Ising model on the hyperkagome lattice, with J₁, J₂′ and h

The infinite hyperkagome lattice has sites (1,−1,−1), (2,0,−1), (−1,1,−1), (1,0,0), (0,1,0), (−1,2,0), (−1,−1,1), (0,0,1), (2,2,1), (0,−1,2), (2,1,2), (1,2,2), repeated with periods (4,0,0), (0,4,0) and (0,0,4), with metric R² = x² + y² + z². Each site has a spin σ = ±1, and H = Σ J σᵢσⱼ − Σ h σᵢ, counting each pair once, with couplings labelled by symmetry class.

class | R² | example | pairs per site
1 | 2 | (1,0,0) to (0,1,0) | 2
2′ | 6 | (1,0,0) to (−1,−1,1) | 1

Bound the ground-state energy per site, E₀, for (J₁, J₂′, h) = (3, 1, 1), (−3, 1, 1) and (2, −1, 1).

With spatial averages M = ⟨σ⟩ and C = ⟨σᵢσⱼ⟩, the energy per site is E = 2J₁C₁ + J₂′C₂′ − hM. An inequality that holds in every state of a small cluster can be averaged over all the cluster's symmetry images. That makes it a linear constraint on these moments in any configuration, periodic or not. Below, a, b, c, … are the values on a cluster's sites, in order, and brackets give the classes of their pairs. Each step adds a constraint that the last optimum violates, and minimizes E again. The steps were picked from a wider search, with the final certificate known.

For (3, 1, 1), E = −M + 6C₁ + C₂′. Term by term, E ≥ −8 at the moments (M, C₁, C₂′) = (1, −1, −1).
On the pair a (1,0,0), b (−1,−1,1) [in class 2′], L₁ = ⟨(1−a)(1−b)⟩ = 1 − 2M + C₂′ ≥ 0. It was −2 at the last optimum; now linear programming gives E ≥ −7 at (0, −1, −1).
On the equilateral triangle a (1,0,0), b (0,1,0), c (0,0,1) [all pairs in class 1], ⟨(a+b+c)²⟩ = 3 + 6C₁ ≥ 1, as the sum is odd, so L₂ = 1 + 3C₁ ≥ 0. It was −2; now E ≥ −3 at (0, −1/3, −1).
On (1,−1,−1), (1,0,0), (0,1,0) [ab, bc in class 1; ac in 2′], (a+b+c)² ≥ 1 gives L₃ = 1 + 2C₁ + C₂′ ≥ 0. It was −2/3; now E ≥ −8/3 at (1/3, −1/3, −1/3).
The certificate is E + 8/3 = (1/2)L₁ + (5/3)L₂ + (1/2)L₃, in which no term is negative. From above, a search of periodic cells suggests σ = −1 only where x + 2y ≡ 0, 3 mod 4 (12-site cell). Per cell 16 of 24 and 8 of 12 pairs are antiparallel, which matches the optimum, so E₀ = −8/3.
Relative to the ordering energy (a uniformly random configuration’s energy minus this one’s), 8/3, the gap went 200%, 163%, 13%, 0, and dropping one constraint reopens it to 25% (L₁), 125% (L₂) or 13% (L₃). For general couplings the multipliers are h/2 on L₁, (2J₁ − 2J₂′ + h)/3 on L₂ and (2J₂′ − h)/2 on L₃. Varying h alone, the proof holds for 0 ≤ h ≤ 2.

For (−3, 1, 1), E = −M − 6C₁ + C₂′. With L₁ to L₃, E ≥ −7 at (0, 1, −1).
On the sites of L₃, (a−b+c)² ≥ 1 gives L₄ = 1 − 2C₁ + C₂′ ≥ 0. It was −2; now E ≥ −6 at (1, 1, 1).
The certificate is E + 6 = (1/2)L₁ + (1/2)L₄ + 5(1 − C₁). Take σ = +1 everywhere. Per cell 0 of 24 and 0 of 12 pairs are antiparallel, which matches the optimum, so E₀ = −6.
Relative to the ordering energy, 6, the gap went 17%, 0, and dropping one constraint reopens it to 17% (L₄). Dropping just L₁ costs nothing. For general couplings the multipliers are h/2 on L₁, (2J₂′ − h)/2 on L₄ and h − 2J₁ − 2J₂′ on (1 − C₁). Varying h alone, the proof holds for 0 ≤ h ≤ 2.

For (2, −1, 1), E = −M + 4C₁ − C₂′. With L₁ to L₄, E ≥ −10/3 at (1, −1/3, 1).
On (1,0,0), (0,1,0) [in class 1], L₅ = ⟨(1−a)(1−b)⟩ = 1 − 2M + C₁ ≥ 0. It was −4/3; now E ≥ −8/3 at (1/3, −1/3, 1).
On a (2,1,−2), b (1,−1,−1), c (2,0,−1), d (3,1,−1), e (1,0,0), f (0,1,0), g (4,1,0), k (3,2,0), l (0,0,1), m (2,2,1), o (3,3,1), p (2,1,2), r (1,2,2), add these lines, whose means follow the arrows:
  −(b + e + l + m + o + r) − 2(a + c + d + g + k) → −16M
  2(ac + ad + bc + dg + gk + ko) + be + cd + ce + dk + el + fl + km + mo + mr + pr → 22C₁
  −2(ae + bf + gm + op) − 4ck → −12C₂′
  2em − (fr + lp) → 0, in a further class 2‴, with R² = 6
Over 2¹³ states the least sum is −22, so L₆ = 11 − 8M + 11C₁ − 6C₂′ ≥ 0. It was −4/3; now E ≥ −5/2 at (1/6, −1/3, 1).
The certificate is E + 5/2 = (7/8)L₂ + (1/8)L₆ + (1/4)(1 − C₂′). Take σ = −1 only at (1,0,−4), (2,2,−3), (0,−1,−2), (2,0,−1), (−1,1,−1), (1,3,−1), (−3,0,0), (3,2,0), (7,2,0), (1,4,0), (0,5,0), (2,−2,1), (0,0,1), (4,0,1), (−1,3,1), (7,3,1), (−2,1,2), (6,1,2), (1,2,2), (4,3,2), (1,−1,3), (3,1,3), (2,4,3), (0,1,4), (3,3,5), (2,1,6), (1,2,6), with periods (4,4,−4), (−4,4,4), (4,0,8) (72-site cell). Per cell 96 of 144 and 6 of 72 pairs are antiparallel, and the moments are (1/4, −1/3, 5/6), so −5/2 ≤ E₀ ≤ −29/12. The gap, (1/8)·(1/3) + (1/4)·(1/6) = 1/12, comes from L₆ = 1/3 and 1 − C₂′ = 1/6. The search did not close it.
Relative to the ordering energy, 29/12, the gap went 38%, 10%, 3.4%, and dropping one constraint widens it to 76% (L₂) or 10% (L₆). The simpler choice of σ = −1 only where 2x + 3y + z ≡ 0, 1, 6 mod 8 (24-site cell) has moments (1/3, −1/3, 2/3), so the certificate's nonzero terms are L₆ = 2/3 and 1 − C₂′ = 1/3, and it lies (1/8)·(2/3) + (1/4)·(1/3) = 1/6 above the lower bound.

The searches whose results were kept took 1 s.